A particle in a floor plan of twelve rectangles

· · A · ·
· · B C D
E F G H I
J · K L ·

The columns are 4, 1, 2, 1 and 1 wide, and the rows, from the top, 2, 1, 2 and 4 high. Bound the lowest eigenvalue λ of the continuum −∇² in the lettered region, with ψ = 0 on its walls. How much does λ rise when one rectangle is removed?

Bounds, including those on each rise, are rounded outwards (lower ones down, upper ones up). Gaps and rises come from the printed bounds.

Enlarging the region lowers λ, so the enclosing 9×9 box gives λ ≥ π²(1/81 + 1/81) ≥ 0.2436. Rounding it into a disc of the same area 54 also lowers it (Faber–Krahn), so λ ≥ 2.4048²π/54 ≥ 0.3364. Along a wall-to-wall chord of length ℓ, the kinetic energy is at least π²/ℓ² per unit probability. Summed over the axis-parallel chords through a point, 1/ℓ² is 1/81 + 1/81 = 2/81 in G; 1/81 + 1/49 = 130/3969 in H; 1/81 + 1/36 = 13/324 in E; 1/81 + 1/16 = 97/1296 in B; 1/49 + 1/16 = 65/784 in C; 1/36 + 1/16 = 13/144 in J; and no less in A, D, F, I, K and L. So λ ≥ 2π²/81 ≥ 0.2436.

The inscribed 4×6 rectangle EJ gives λ ≤ 13π²/144 ≤ 0.8911. A better trial state mixes the normalized ground states of three rectangles, each extended by zero: u₁ on EJ (4×6, level 0.8911), u₂ on BCGHKL (3×7, level 1.299) and u₃ on EFGHI (9×2, level 2.590). Where they overlap, (∫uᵢuⱼ, ∫∇uᵢ·∇uⱼ) is (0.186, 0.0739) for u₁u₃; (0.286, 0.0926) for u₂u₃. These are rounded to the safe side, and ψ = 50u₁ + u₂ + 3u₃ has ∫ψ² ≥ 2567.516 and ∫|∇ψ|² ≤ 2275.0846, so λ ≤ 0.8862.

Hersch's method gives each shared edge its own number p, and adds p∫ψ² over that edge to the energy on one side and −p∫ψ² on the other, which changes nothing in total. Each rectangle then separates into intervals with these Robin coefficients at their ends (∞ at walls), and λ is at least the lowest rectangle's level. The table gives each interval's two coefficients and its ground state, with rounded constants and coordinates measured within the rectangle, and adds up the exact levels, each rounded down.

rectangle | x ends: ground state | y ends: ground state | level ≥
A | (∞, ∞): sin(πx/2) | (−1.29, ∞): sinh(1.27(2−y)) | 2.467 − 1.624 = 0.843
B | (∞, 0.72): sin(1.08x) | (−0.73, 1.29): sinh(0.568(1−y) + 0.47) | 1.165 − 0.323 = 0.842
C | (−0.72, 0.78): sinh(0.701(1−x) + 1.5) | (−0.51, ∞): sin(1.15(1−y)) | −0.493 + 1.333 = 0.840
D | (−0.78, ∞): sin(0.795(1−x)) | (−0.92, ∞): sin(0.486(1−y)) | 0.631 + 0.236 = 0.867
E | (∞, 0.9): sin(0.632x) | (−0.16, ∞): sin(0.668(2−y)) | 0.399 + 0.445 = 0.844
F | (−0.9, −0.48): cosh(1.27(1−x) − 0.40) | (∞, ∞): sin(πy/2) | −1.626 + 2.467 = 0.841
G | (0.48, 0.29): cos(0.579x − 0.69) | (0.51, 0.73): cos(0.711y − 0.62) | 0.334 + 0.505 = 0.839
H | (−0.29, 1.14): sin(0.634(1−x) + 0.51) | (0.55, 0.51): cos(0.669y − 0.69) | 0.402 + 0.448 = 0.850
I | (−1.14, ∞): sinh(0.657(1−x)) | (∞, 0.92): sin(1.13y) | −0.432 + 1.271 = 0.839
J | (∞, ∞): sin(πx/4) | (∞, 0.16): sin(0.474y) | 0.616 + 0.224 = 0.840
K | (∞, 0.59): sin(1.04x) | (∞, −0.51): sinh(0.490y) | 1.087 − 0.241 = 0.846
L | (−0.59, ∞): sin(1.06(1−x)) | (∞, −0.55): sinh(0.535y) | 1.133 − 0.287 = 0.846

Hence λ ≥ 0.839, set by G and I. Subdividing tightens this. Each row below uses the optimal p on its grid for the lower bound, and Rayleigh–Ritz with piecewise biquadratic functions for the upper one. Graded parts grow as 1:3:5:… from both ends.

parts per side | numbers p | functions | lower | upper | gap/upper | time
1 | 14 | 29 | 0.842 | 0.885 | 4.9% | 5 ms
2 equal | 76 | 153 | 0.852 | 0.876 | 2.7% | 10 ms
4 equal | 344 | 689 | 0.8618 | 0.8706 | 1.0% | 30 ms
8 equal | 1456 | 2913 | 0.8660 | 0.8697 | 0.43% | 0.2 s
8 graded | 1456 | 2913 | 0.8677 | 0.8694 | 0.20% | 0.1 s
16 graded | 5984 | 11969 | 0.86880 | 0.86928 | 0.055% | 0.5 s

The certificate's 0.839 closes 94% of the gap between Faber–Krahn's 0.3364 and the upper bound 0.86928.

Removing a rectangle can only raise λ. The same method encloses the new level, here for seven of the rectangles, favouring the well-occupied ones, beside the (uncertified) probability that each held before. Rises are measured from [0.86880, 0.86928].

removed | probability | lower | upper | rise
A | <0.1% | 0.8688 | 0.8697 | at most 0.11%
E, which cuts off J | 22% | 1.007 | 1.011 | 15% to 17%
F, which cuts off EJ | 0.4% | 0.8910 | 0.8911 | 2.4% to 2.6%
G, which cuts off EFJ | 0.5% | 0.8715 | 0.8722 | 0.25% to 0.40%
H | 0.1% | 0.8695 | 0.8703 | 0.025% to 0.18%
J | 76% | 0.997 | 1.001 | 14% to 16%
L | <0.1% | 0.8693 | 0.8701 | 0.0023% to 0.15%